Temple's inequality for the spin-1 XXZ model on a graph of five sites and seven bonds

The bonds ⟨ij⟩ are 1–2, 1–3, 2–3, 2–4, 2–5, 3–4, 3–5. H = Σ J [Δ SᵢᶻSⱼᶻ − SᵢˣSⱼˣ − SᵢʸSⱼʸ], in the sector whose total Sᶻ is N below its maximum. Enclose the lowest eigenvalue E₀ for
  (a) N = 2; J = 2; Δ = 1
  (b) N = 2; J = 2; Δ = 1/2
  (c) N = 2; J = 2; Δ = 2

Bounds on energies and overlaps are rounded outwards (lower ones down, upper ones up). Percentages come from the rounded numbers as printed.

(a) Label each site by its number m of steps down from Sᶻ = 1, and write each coefficient as ψ times the root of the product of the binomial coefficients C(2, m). No off-diagonal element is positive, so by Perron–Frobenius some ground state is nonnegative and has every symmetry. Up to the site permutations (1 4 5), (1 4) and (2 3), the amplitudes (with their weights) are ψ₁ on 20000 (3), ψ₂ on 11000 (24), ψ₃ on 10010 (12), ψ₄ on 02000 (2), ψ₅ on 01100 (4). The weight w counts the configurations that share an amplitude, times that product. H is symmetric for the squared norm Σ wψ², and ⟨H⟩ = Σ wψ(Hψ)/Σ wψ². On the amplitudes, H acts as
  (Hψ)₁ = 6ψ₁ − 8ψ₂
  (Hψ)₂ = −ψ₁ + 2ψ₂ − 4ψ₃ − ψ₄ − 2ψ₅
  (Hψ)₃ = −8ψ₂ + 6ψ₃
  (Hψ)₄ = −12ψ₂ − 2ψ₄ − 4ψ₅
  (Hψ)₅ = −12ψ₂ − 2ψ₄

Delete row and column 2. What is left maps (1, 1, 2, 1) to (6, 6, −8, −4), so none of its levels is below the smallest entry-by-entry ratio of the second vector to the first (Barta). By interlacing, the second level of these equations is at least β = −4. Then ⟨(H − E₀)(H − β)⟩ ≥ 0 gives E₀ ≥ ⟨H⟩ − σ²/(β − ⟨H⟩), for a state of variance σ² with ⟨H⟩ < β (Temple), while E₀ ≤ ⟨H⟩.

ψ = (1, 1, 1, 4, 3) has Hψ = (−2, −13, −2, −32, −20), and
  ⟨ψ|ψ⟩ = 3 + 24 + 12 + 32 + 36 = 107
  ⟨ψ|Hψ⟩ = −6 − 312 − 24 − 256 − 240 = −838
  ⟨Hψ|Hψ⟩ = 12 + 4056 + 48 + 2048 + 1600 = 7764
So ⟨H⟩ = −838/107 ≤ −7.8317 and σ² = 7764/107 − (838/107)² ≈ 11.2240. In terms of the three sums, Temple's bound is (β⟨ψ|Hψ⟩ − ⟨Hψ|Hψ⟩)/(β⟨ψ|ψ⟩ − ⟨ψ|Hψ⟩), so E₀ ≥ [−4·(−838) − 7764]/[−4·107 + 838] = −2206/205 ≥ −10.7610.

ψ = (3, 5, 3, 16, 11) has Hψ = (−22, −43, −22, −136, −92), and
  ⟨ψ|ψ⟩ = 27 + 600 + 108 + 512 + 484 = 1731
  ⟨ψ|Hψ⟩ = −198 − 5160 − 792 − 4352 − 4048 = −14550
  ⟨Hψ|Hψ⟩ = 1452 + 44376 + 5808 + 36992 + 33856 = 122484
So ⟨H⟩ = −14550/1731 = −4850/577 ≤ −8.4055 and σ² = 122484/1731 − (14550/1731)² ≈ 0.1059. Then E₀ ≥ [−4·(−14550) − 122484]/[−4·1731 + 14550] ≥ −8.4296. This state's squared overlap with the ground state is at least (β − ⟨H⟩)/(β − E₀) (Eckart), and so by the lower bound at least 0.994.

Hence −8.4296 ≤ E₀ ≤ −8.4055, a gap of 0.38% of the trial energy's depth below the best unsymmetrized configuration (at −2). Numerically (uncertified) E₀ ≈ −8.4122, so the lower bound has 72% of the slack.

(b) Now
  (Hψ)₁ = 3ψ₁ − 8ψ₂
  (Hψ)₂ = −ψ₁ − 4ψ₃ − ψ₄ − 2ψ₅
  (Hψ)₃ = −8ψ₂ + 3ψ₃
  (Hψ)₄ = −12ψ₂ − ψ₄ − 4ψ₅
  (Hψ)₅ = −12ψ₂ − 2ψ₄

Delete row and column 2. What is left maps (1, 1, 5, 3) to (3, 3, −17, −10), so β = −17/5.

ψ = (1, 2, 1, 4, 3) has Hψ = (−13, −15, −13, −40, −32), and
  ⟨ψ|ψ⟩ = 3 + 96 + 12 + 32 + 36 = 179
  ⟨ψ|Hψ⟩ = −39 − 720 − 156 − 320 − 384 = −1619
  ⟨Hψ|Hψ⟩ = 507 + 5400 + 2028 + 3200 + 4096 = 15231
So ⟨H⟩ = −1619/179 ≤ −9.0446 and σ² = 15231/179 − (1619/179)² ≈ 3.2829. Then E₀ ≥ [−(17/5)·(−1619) − 15231]/[−(17/5)·179 + 1619] ≥ −9.6263.

ψ = (4, 6, 4, 14, 11) has Hψ = (−36, −56, −36, −130, −100), and
  ⟨ψ|ψ⟩ = 48 + 864 + 192 + 392 + 484 = 1980
  ⟨ψ|Hψ⟩ = −432 − 8064 − 1728 − 3640 − 4400 = −18264
  ⟨Hψ|Hψ⟩ = 3888 + 75264 + 15552 + 33800 + 40000 = 168504
So ⟨H⟩ = −18264/1980 = −1522/165 ≤ −9.2242 and σ² = 168504/1980 − (18264/1980)² ≈ 0.0164. Then E₀ ≥ [−(17/5)·(−18264) − 168504]/[−(17/5)·1980 + 18264] ≥ −9.2271. This state's squared overlap with the ground state is at least 0.999.

Hence −9.2271 ≤ E₀ ≤ −9.2242, a gap of 0.035% of the trial energy's depth below the best unsymmetrized configuration (at −1). Numerically E₀ ≈ −9.22523, so the lower bound has 64% of the slack.

(c) Now
  (Hψ)₁ = 12ψ₁ − 8ψ₂
  (Hψ)₂ = −ψ₁ + 6ψ₂ − 4ψ₃ − ψ₄ − 2ψ₅
  (Hψ)₃ = −8ψ₂ + 12ψ₃
  (Hψ)₄ = −12ψ₂ − 4ψ₄ − 4ψ₅
  (Hψ)₅ = −12ψ₂ − 2ψ₄

Delete row and column 4. What is left maps (1, 2, 1, 5) to (−4, −3, −4, −24), so β = −24/5.

ψ = (0, 1, 0, 4, 2) has Hψ = (−8, −2, −8, −36, −20), and
  ⟨ψ|ψ⟩ = 24 + 32 + 16 = 72
  ⟨ψ|Hψ⟩ = −48 − 288 − 160 = −496
  ⟨Hψ|Hψ⟩ = 192 + 96 + 768 + 2592 + 1600 = 5248
So ⟨H⟩ = −496/72 = −62/9 ≤ −6.8888 and σ² = 5248/72 − (496/72)² ≈ 25.4321. Then E₀ ≥ [−(24/5)·(−496) − 5248]/[−(24/5)·72 + 496] = −896/47 ≥ −19.0639.

ψ = (1, 2, 1, 12, 6) has Hψ = (−4, −17, −4, −96, −48), and
  ⟨ψ|ψ⟩ = 3 + 96 + 12 + 288 + 144 = 543
  ⟨ψ|Hψ⟩ = −12 − 816 − 48 − 2304 − 1152 = −4332
  ⟨Hψ|Hψ⟩ = 48 + 6936 + 192 + 18432 + 9216 = 34824
So ⟨H⟩ = −4332/543 = −1444/181 ≤ −7.9779 and σ² = 34824/543 − (4332/543)² ≈ 0.4857. Then E₀ ≥ [−(24/5)·(−4332) − 34824]/[−(24/5)·543 + 4332] = −5846/719 ≥ −8.1308. This state's squared overlap with the ground state is at least 0.954.

Hence −8.1308 ≤ E₀ ≤ −7.9779, a gap of 3.8% of the trial energy's depth below the best unsymmetrized configuration (at −4). Numerically E₀ ≈ −8.0000, so the lower bound has 86% of the slack.